The Lipkin–Meshkov–Glick model with 100 fermions: bounds from sums of squares

100 fermions occupy two 100-fold levels a distance 800 apart, in the multiplet of largest quasi-spin. They have the pair-scattering term −(S₊² + S₋²)/2 and an exchange term −2 (S_x² + S_y²). On the 101 states of S = 50, with [S_x, S_y] = iS_z,
H = −3 S_x² − S_y² + 800 S_z.
Bound the lowest eigenvalue E.

Bounds are rounded outwards (lower ones down, upper ones up). Gaps and percentages come from the printed numbers, unless stated otherwise.

A coherent state along the unit vector n has ⟨S_x²⟩ = 2475 n_x² + 25, so ⟨H⟩ = −7425 n_x² − 2475 n_y² + 40000 n_z − 100. At n = (0, 0, −1), E ≤ −40100.00. At the unrounded minimum the curvatures of ⟨H⟩/S are 503.0 and 701.0, so harmonic fluctuations would lower its −40100.000 by (√701.0 − √503.0)²/4, to −40104.098 (uncertified). With m the projection on the unrounded best n, the states m = 49 and 48 lie 602 and 1208 above m = 50, and |⟨50|H|48⟩| ≈ 70.4. Mixing m ≥ 48 gives E ≤ −40104.083 and m ≥ 46 gives E ≤ −40104.123.

Berezin–Lieb. H is an integral over coherent-state projectors, which resolve the identity, of a function found by S_x → 51 n_x and S_x² → 51·51.5 n_x² − 25.5. So E is at least that function's minimum on the sphere. The function is −7879.5 n_x² − 2626.5 n_y² + 40800 n_z + 102. Adding 20407.905 (n² − 1) and completing squares, E ≥ 102 − 20407.905 − 20400²/20407.905 ≥ −40698.01.

Real squares. Adding 7.92 times the Casimir S_x² + S_y² + S_z² = 2550 gives H + 20196 = 4.92 S_x² + 6.92 S_y² + 7.92 S_z² + 800 S_z. Completing each square, E ≥ −20196 − 400²/7.92 ≥ −40398.03. Equality would need the sharp values S_x = 0, S_y = 0 and S_z ≈ −50.5, against ΔS_x ΔS_y ≥ |⟨S_z⟩|/2 ≈ 25.25.

Complex squares are positive too, and bring in the commutators:
A = 4.9425 S_x − 5.8577 iS_y, A†A = 24.42830625 S_x² + 34.31264929 S_y² + 28.95168225 S_z,
B = 7.9425 S_z + 397.07115, B†B = 63.08330625 S_z² + 6307.47521775 S_z + 157665.4981623225.
With 7.9425 times the Casimir,
H + 20253.375 = 4.9425 S_x² + 6.9425 S_y² + 7.9425 S_z² + 800 S_z = A†A/4.9425 + B†B/7.9425 + r S_y² − 397.07115²/7.9425,
where r = 6.9425 − 5.8577²/4.9425 ≈ 0.00013 > 0. So E ≥ −20253.375 − 397.07115²/7.9425 ≥ −40104.25.

Diagonalization gives E ≤ −40104.12387, which is about 4.12 below the best coherent state's −40100.000. Gaps are shares of that 4.12. The ground state's unrounded moments give ⟨A†A/4.9425⟩ ≈ 0.0031, ⟨B†B/7.9425⟩ ≈ 0.11 and ⟨r S_y²⟩ ≈ 0.0028. The harmonic estimate is too high by 0.63%. The best sums of squares of polynomials of degree d in the spin give these bounds, beside the (uncertified) moments of their dual solutions. Each row has its own certificate, which isn't printed, so d = 1 can beat the rounded squares above.
d | operators | E ≥ | gap | ⟨S_x²⟩ | ⟨S_y²⟩ | ⟨S_z²⟩ | ⟨S_z⟩ | time
1 | 4 | −40104.23757 | 2.8% | 29.63 | 21.09 | 2499.28 | −49.99 | 20 ms
2 | 9 | −40104.12388 | 0.00024% | 29.49 | 21.19 | 2499.32 | −49.99 | 50 ms
exact | – | −40104.12388 | – | 29.49 | 21.19 | 2499.32 | −49.99 | –

For other spins, with the linear terms multiplied by S/50, the energy, that scale and each method's gap are below. The row S = 50 uses the figures above, and the others unrounded ones.
S | E ≤ | scale | Berezin–Lieb | real squares | d = 1 | d = 2
25/2 | −2525.97 | 0.979 | 15024% | 7368% | 11% | ≤0.01%
25 | −10052.02 | 2.03 | 14606% | 7205% | 5.6% | ≤0.01%
50 | −40104.12 | 4.12 | 14415% | 7134% | 2.8% | 0.00024%
100 | −160208.31 | 8.32 | 14300% | 7088% | 1.4% | ≤0.01%